Is there a gap in a qutrit chain with the moves 02 ↔ 20, 11 ↔ 12 and 21 ↔ 22?

Each site of an infinite chain has the states |0⟩, |1⟩, |2⟩, and H = Σhᵢ, where hᵢ acts on 2 consecutive sites as P₁ + P₂ + P₃ + P₄, with orthogonal projectors on
P₁: |02⟩ − 2|20⟩
P₂: |11⟩ − 2|12⟩
P₃: |21⟩ + 3|22⟩
P₄: the span of |01⟩, |10⟩
Bound Δ, the infimum of the positive spectrum over all finite defects and domain walls between zero-energy states.

All bounds are rounded outwards (lower ones down, upper ones up). The percentage width comes from the printed bounds, as does the percentage after “at least”, which is rounded down.

The moves conserve the count N(1) + N(2). Up to period 3, the repeating pattern on which no term acts is 0.

Upper bounds. H maps a finite defect in such patterns only to other shapes and positions of it, and any positive level among these is at least Δ (z is the Bloch phase per step, tried at ±1). A search of hundreds of defects for low levels gave these examples:
- …000 1 000… cannot move. On it H = 2.
- …000 2 000… only hops, in steps of 1. On it 5H = 5 − 2z − 2z⁻¹. At z = 1 this is 1/5.

On 3 sites, h₁+h₂ splits the strings on which it acts into connected classes:
001 (and 1 more with this spectrum): 1
002 020 200: [[1,−2,0], [−2,5,−2], [0,−2,4]]/5, eigenvalues 0, 3/5, 7/5
010 (and 1 more with this spectrum): 2
011 012: [[6,−2], [−2,9]]/5, eigenvalues 1, 2
021 022 201 202 210 220: [[3,3,−4,0,0,0], [3,11,0,−4,0,0], [−4,0,18,0,0,0], [0,−4,0,10,0,−4], [0,0,0,0,11,3], [0,0,0,−4,3,17]]/10, characteristic polynomial (5x − 3)(x − 1)(5x − 7)(x − 2)(50x² − 100x + 9), eigenvalues (10 − √82)/10, 3/5, 1, 7/5, …
102 110 120: [[6,0,−2], [0,6,−2], [−2,−2,8]]/5, eigenvalues 4/5, 6/5, 2
111 112 121 122: [[4,−4,−4,0], [−4,10,0,−4], [−4,0,9,3], [0,−4,3,17]]/10, characteristic polynomial 25x⁴ − 100x³ + 125x² − 50x + 2, eigenvalues 0.0449, 0.704, 1.30, 1.96
211 212 221 222: [[3,−4,3,0], [−4,9,0,3], [3,0,10,3], [0,3,3,18]]/10, characteristic polynomial 200x⁴ − 800x³ + 1000x² − 400x + 9, eigenvalues 0.0239, 0.783, 1.22, 1.98

A short certificate, checked exactly, is M = 0.42{h₁,h₂} + 0.5{h₂,h₃} + 0.08{h₃,h₄} + 0.6{h₁,h₃} + 0.4{h₂,h₄} + {h₁,h₄} + ΣᵢΣ_P aᵢ(P) Pᵢ ≥ 0, where h = ΣP:
projector | a₁, a₂, a₃, a₄ | 1 − Σa
P₁ | 0.2, 0.4, 0.2, 0.07 | 0.13
P₂ | 0.05, 0.4, 0.35, 0.07 | 0.13
P₃ | −0.07, 0.3, 0.4, 0.24 | 0.13
P₄ | 0.05, 0.4, 0.37, 0.05 | 0.13
The anticommutators have total weight 1 at each distance up to 3, as in H², and farther terms commute and have products ≥ 0. So the translates of M add up to at most H² − 0.13H, and Δ ≥ 0.13.

Lower bounds. Let εₘ be the least nonzero level of m consecutive terms with open ends. Terms more than 1 apart commute, so their products are ≥ 0, and ‖h‖ ≤ 1. Squaring the block and adding its translates, as Knabe did, then gives Δ ≥ (mεₘ − 1)/(m − 1), which no length below makes positive. More flexibly, a semidefinite program makes Σᵢⱼhᵢhⱼ/(m − |i − j|) − γΣhᵢ/m + Y⊗1 − 1⊗Y ≥ 0 on the block, where Y acts on the excited states of m − 1 terms, within each class of strings that they connect. Over all translates Y cancels and only distant products are missing, so H² ≥ γH and Δ ≥ γ.
m | largest matrix | εₘ ≥ | in the class of | unknowns in Y | γ | seconds
2 | 6 | 0.0239 | 211 | 5 | fails (≈ −0.95) | 0.03
3 | 16 | 0.0615 | 2111 | 57 | 0.165 | 0.1
4 | 40 | 0.0944 | 21111 | 386 | 0.199999 | 0.3
5 | 120 | 0.0982 | 000021 | – | not run | 0.09
6 | 336 | 0.0981 | 0000021 | – | not run | 0.3

What mattered at m = 4. Each version of that inequality is limited by a worst block state (uncertified), whose products at distance 0, 1, … add up to about the best γ, in units of its energy. With Y = 0 it has <1, 2, 53, 45% of its energy on successive terms, whereas Y forces equal shares.
version | % of its energy in the leading parts of h | products by distance | γ
Y = 0 | P₁: 54, P₄: 42, P₃: 4 | 1.000, −1.240, 0.066, 0.002 | none
no products beyond distance 1 | P₂: 58, P₃: 42 | 1.000, −1.117 | none
full | P₁: 100 | 1.000, −0.800, ≈0, ≈0 | 0.199999

So 0.199999 ≤ Δ ≤ 1/5, a width of under 0.001% of the upper bound. The level ε₆ ≤ 0.0982, with ≈0, ≈0, <1, 3, 53, 44% of its energy on successive terms, lies at least 50% below Δ: the ends put it inside the bulk gap.